Order of two Bloch levels at X in an orthorhombic lattice with space group Pmmm

A particle in the infinite continuum has H = −∇² + V, with

V = −0.3 C₁ − 0.2 C₂ − 0.3 C₃
C₁ = cos z
C₂ = cos x
C₃ = cos x cos y cos z

The coordinates are the phases bᵢ·r of the cell's reciprocal basis, so ∇² = ∂x² + 1.5∂y² + 0.5∂z², with energies in units of ħ²b₁²/2m. Reciprocal vectors G = (h, j, l) have integer entries, and |G|² = h² + 1.5j² + 0.5l².

At Bloch vector k = (1/2, 0, 0), sector A is even under (x, y, z) → (x, y, −z), and odd under (−x, −y, −z) and (−x, y, z). Sector B is even under (−x, y, z), (x, −y, z) and (x, y, −z). Bound their lowest levels, E_A and E_B, and Δ = E_B − E_A.

Bounds are rounded outwards (lower ones down, upper ones up). Percentages and bounds on Δ come from the printed numbers.

Term by term, V ≥ v = −(0.3×1 + 0.2×1 + 0.3×1) = −0.8.

Sector A has symmetrized waves of kinetic energy 0.25, 0.75, 1.75, …, of which eleven are needed.

function | kinetic energy t | mean square
f₁ = sin(x/2) | 0.25 | 1/2
f₂ = sin(x/2) cos z | 0.75 | 1/4
f₃ = sin(x/2) cos y | 1.75 | 1/4
f₄ = sin(3x/2) | 2.25 | 1/2
f₅ = sin(x/2) cos y cos z | 2.25 | 1/8
f₆ = sin(x/2) cos 2z | 2.25 | 1/4
f₇ = sin(3x/2) cos z | 2.75 | 1/4
f₈ = sin(3x/2) cos y | 3.75 | 1/4
f₉ = sin(x/2) cos y cos 2z | 3.75 | 1/8
f₁₀ = sin(3x/2) cos y cos z | 4.25 | 1/8
f₁₁ = sin(3x/2) cos y cos 2z | 5.75 | 1/8

C₁f₁ = f₂
C₂f₁ = −(1/2) f₁ + (1/2) f₄
C₃f₁ = −(1/2) f₅ + (1/2) f₁₀
Vf₁ = 0.1 f₁ − 0.3 f₂ − 0.1 f₄ + 0.15 f₅ − 0.15 f₁₀
C₁f₂ = (1/2) f₁ + (1/2) f₆
C₂f₂ = −(1/2) f₂ + (1/2) f₇
C₃f₂ = −(1/4) f₃ + (1/4) f₈ − (1/4) f₉ + (1/4) f₁₁
Vf₂ = −0.15 f₁ + 0.1 f₂ + 0.075 f₃ − 0.15 f₆ − 0.1 f₇ − 0.075 f₈ + 0.075 f₉ − 0.075 f₁₁

So f₁ has energy θ = 0.25 + 0.1 = 0.35, and squared couplings (after normalization) w₂ = 0.3²/2 = 0.045, w₄ = 0.1² = 0.01, w₅ = 0.15²/4 = 0.005625 and w₁₀ = 0.15²/4 = 0.005625. Orthogonal to f₁ and f₂, H ≥ t + v ≥ 1.75 − 0.8 = 0.95. So E = 0.254 is a lower bound if the Schur complement of H − E on f₁ and f₂ is nonnegative. Each other function lowers that by at most the product of its couplings over t + v − E, which leaves 1/2 × [[a, b], [b, c]], with
a = 0.096 − 0.015625/1.196 − 0.005625/3.196 ≥ 0.0811
c = 0.298 − 0.0028125/0.696 − 0.01125/1.196 − 0.005/1.696 − (27/6400)/2.696 − (9/6400)/4.696 ≥ 0.2797
b = −0.15
As a > 0 and ac ≥ b², E_A ≥ 0.254. From above, f₁ + u f₂ has energy (0.35 − 0.3 u + 0.425 u²)/(1 + 0.5 u²), and u = 0.52 gives E_A ≤ 0.273.

Sector B starts at t = 0.25, 0.75, 1.75, …, of which eleven are needed.

function | t | mean square
g₁ = cos(x/2) | 0.25 | 1/2
g₂ = cos(x/2) cos z | 0.75 | 1/4
g₃ = cos(x/2) cos y | 1.75 | 1/4
g₄ = cos(3x/2) | 2.25 | 1/2
g₅ = cos(x/2) cos y cos z | 2.25 | 1/8
g₆ = cos(x/2) cos 2z | 2.25 | 1/4
g₇ = cos(3x/2) cos z | 2.75 | 1/4
g₈ = cos(3x/2) cos y | 3.75 | 1/4
g₉ = cos(x/2) cos y cos 2z | 3.75 | 1/8
g₁₀ = cos(3x/2) cos y cos z | 4.25 | 1/8
g₁₁ = cos(3x/2) cos y cos 2z | 5.75 | 1/8

C₁g₁ = g₂
C₂g₁ = (1/2) g₁ + (1/2) g₄
C₃g₁ = (1/2) g₅ + (1/2) g₁₀
Vg₁ = −0.1 g₁ − 0.3 g₂ − 0.1 g₄ − 0.15 g₅ − 0.15 g₁₀
C₁g₂ = (1/2) g₁ + (1/2) g₆
C₂g₂ = (1/2) g₂ + (1/2) g₇
C₃g₂ = (1/4) g₃ + (1/4) g₈ + (1/4) g₉ + (1/4) g₁₁
Vg₂ = −0.15 g₁ − 0.1 g₂ − 0.075 g₃ − 0.15 g₆ − 0.1 g₇ − 0.075 g₈ − 0.075 g₉ − 0.075 g₁₁

Here θ = 0.25 − 0.1 = 0.15, and w₂ = 0.3²/2 = 0.045, w₄ = 0.1² = 0.01, w₅ = 0.15²/4 = 0.005625 and w₁₀ = 0.15²/4 = 0.005625. Keeping g₁ and g₂, with E = 0.056 below 1.75 − 0.8:
a = 0.094 − 0.015625/1.394 − 0.005625/3.394 ≥ 0.0811
c = 0.297 − 0.0028125/0.894 − 0.01125/1.394 − 0.005/1.894 − (27/6400)/2.894 − (9/6400)/4.894 ≥ 0.2813
b = −0.15
As a > 0 and ac ≥ b², E_B ≥ 0.056. From above, g₁ + u g₂ has energy (0.15 − 0.3 u + 0.325 u²)/(1 + 0.5 u²), and u = 0.52 gives E_B ≤ 0.073.

So far −0.217 ≤ Δ ≤ −0.181, which already puts B lower. Now let P project on a sector's n functions of least kinetic energy, listed above or not. Ritz's upper bound ignores the rest. Schur's lower bound keeps the couplings to them, but lowers V to −0.8 among them. Aronszajn's lowers W = V + 0.8 ≥ 0 to WP(PWP)⁻¹PW, and also bounds the second level, which Temple's inequality needs.

sector | n | Ritz (upper) | Schur | Aronszajn | Temple | (upper − best lower)/splitting | time
A | 1 | 0.35 | −0.15 | −0.11 | −0.45 | 230% | 5 ms
A | 3 | 0.272 | 0.254 | 0.255 | 0.231 | 8.5% | 5 ms
A | 7 | 0.2628 | 0.2607 | 0.2607 | 0.2530 | 1.0% | 4 ms
A | 16 | 0.2611103 | 0.2611010 | 0.2611011 | 0.2610109 | 0.0046% | 6 ms
A | 37 | 0.26110199 | 0.26110191 | 0.26110191 | 0.26110059 | 4.0×10⁻⁵% | 8 ms
B | 1 | 0.15 | −0.19 | −0.15 | −0.33 | 150% | 5 ms
B | 3 | 0.072 | 0.056 | 0.057 | 0.031 | 7.5% | 5 ms
B | 7 | 0.0627 | 0.0603 | 0.0603 | 0.0506 | 1.2% | 5 ms
B | 16 | 0.0606755 | 0.0606655 | 0.0606657 | 0.0605646 | 0.0049% | 6 ms
B | 37 | 0.06066636 | 0.06066626 | 0.06066626 | 0.06066460 | 5.0×10⁻⁵% | 8 ms

Hence −0.20043573 ≤ Δ ≤ −0.20043555, and B is lower. The table's percentages take the splitting as 0.20043564. Among all the levels at this k (uncertified), E_A is band 2 and E_B is band 1.

First-order perturbation theory gives Δ = −0.2. Second order gives 0.35 − 0.045/0.5 − 0.015625/2 − 0.005625/4 ≈ 0.2508 for A, which is provably too low, by about 5.1% of |Δ|. For B it gives 0.15 − 0.045/0.5 − 0.015625/2 − 0.005625/4 ≈ 0.0508, which is provably too low, by about 4.9% of |Δ|.

Against E_A ≈ 0.261102, at n = 7 the Ritz value, 0.262731, is 0.001629 too high and the Schur bound, 0.260776, is 0.000326 too low. The omitted part of the state has mean kinetic energy 4.2 and mean potential −0.19 (uncertified), where the bound assumes −0.8. Giving every omitted function the least of their kinetic energies, 3.75, makes the Schur bound 0.260438, which multiplies its error by 2.0.